Ground-state phase diagram of the hard-core lattice gas on the checkerboard lattice

The infinite checkerboard lattice consists of the integer points (x, y) with x + y odd, with metric R² = x² + y². Only symmetries that also keep the grid of points with x and y both even count. Each site has an occupation n = 0 or 1, and H = Σ V nᵢnⱼ − Σ μ nᵢ, counting each pair once, with couplings labelled by symmetry class. No two particles may form a pair of class 1 or 2.

class | R² | example | pairs per site
1 | 2 | (1,0) to (0,1) | 2
2 | 4 | (−1,0) to (1,0) | 1
2′ | 4 | (0,1) to (2,1) | 1
4 | 10 | (3,0) to (0,1) | 4

Bound the ground-state energy per site, E₀, for all real V₂′, V₄ and μ.

With spatial averages θ = ⟨n⟩ and P = ⟨nᵢnⱼ⟩, the energy per site is E = −μθ + V₂′P₂′ + 4V₄P₄. An inequality that holds in every state of a small cluster can be averaged over all the cluster's symmetry images. That makes it a linear constraint on these moments in any configuration, periodic or not. Below, a, b, c, … are the values on a cluster's sites, in order, and brackets give the classes of their pairs.

On the triangle a (1,0), b (−2,1), c (0,1) [ac excluded; bc in class 2′; ab in 4], the integer N = a−b+c has ⟨N⟩ = θ and ⟨N²⟩ = 3θ − 2P₂′ − 2P₄, so N(N−1) ≥ 0 gives L₁ = θ − P₂′ − P₄ ≥ 0.
On the triangle a (0,−1), b (3,0), c (0,1) [ac excluded; ab, bc in 4], (a−b+c)(a−b+c−1) ≥ 0 gives L₂ = θ − 2P₄ ≥ 0.
On the square a (0,−1), b (−1,0), c (1,0), d (0,1) [all pairs excluded], only one particle fits, so L₃ = 1 − 4θ ≥ 0.

These, with the obvious P₂′ ≥ 0 and P₄ ≥ 0, enclose a polytope with 5 vertices. As E is linear, its least value at a vertex bounds E₀ from below.

vertex | k with Lₖ = 0 | θ | P₂′ | P₄ | E
I | 1, 2 | 0 | 0 | 0 | 0
II | 1, 3 | 1/4 | 1/4 | 0 | (V₂′ − μ)/4
III | 3 | 1/4 | 0 | 0 | −μ/4
IV | 2, 3 | 1/4 | 0 | 1/8 | (2V₄ − μ)/4
V | 1, 2, 3 | 1/4 | 1/8 | 1/8 | (V₂′ + 4V₄ − 2μ)/8

Periodic structures realize these:
I: the empty lattice.
II: particles only where y ≡ 1 mod 4 (4-site cell).
III: particles only at (0,1), with periods (2,2), (2,−2) (4-site √2×√2 cell).
IV: particles only where 3x + y ≡ 1 mod 8 (8-site cell).
V: particles only at (3,0), (−2,1), (0,1), (3,2), with periods (4,4), (4,−4) (16-site 2√2×2√2 cell).

As all 5 are realized, the bound is always exact. A realized vertex is a ground state wherever no adjacent vertex (in brackets) is lower:
I: V₂′ ≥ μ (II), μ ≤ 0 (III), 2V₄ ≥ μ (IV), V₂′ + 4V₄ ≥ 2μ (V).
II: μ ≥ V₂′ (I), V₂′ ≤ 0 (III), 4V₄ ≥ V₂′ (V).
III: μ ≥ 0 (I), V₂′ ≥ 0 (II), V₄ ≥ 0 (IV).
IV: μ ≥ 2V₄ (I), V₄ ≤ 0 (III), V₂′ ≥ 0 (V).
V: 2μ ≥ V₂′ + 4V₄ (I), V₂′ ≥ 4V₄ (II), V₂′ ≤ 0 (IV).

The last table starts from the box in which each moment has its own range, and admits the Lₖ by cluster size. It counts the region's vertices and those that a structure realizes. The searches whose results were kept took under 0.01 s, with candidate clusters and inequalities already listed.

inequalities | vertices | realized | relative volume
none | 8 | 1 | 512
up to 3 sites | 5 | 1 | 64.0
up to 4 sites | 5 | 5 | 1.00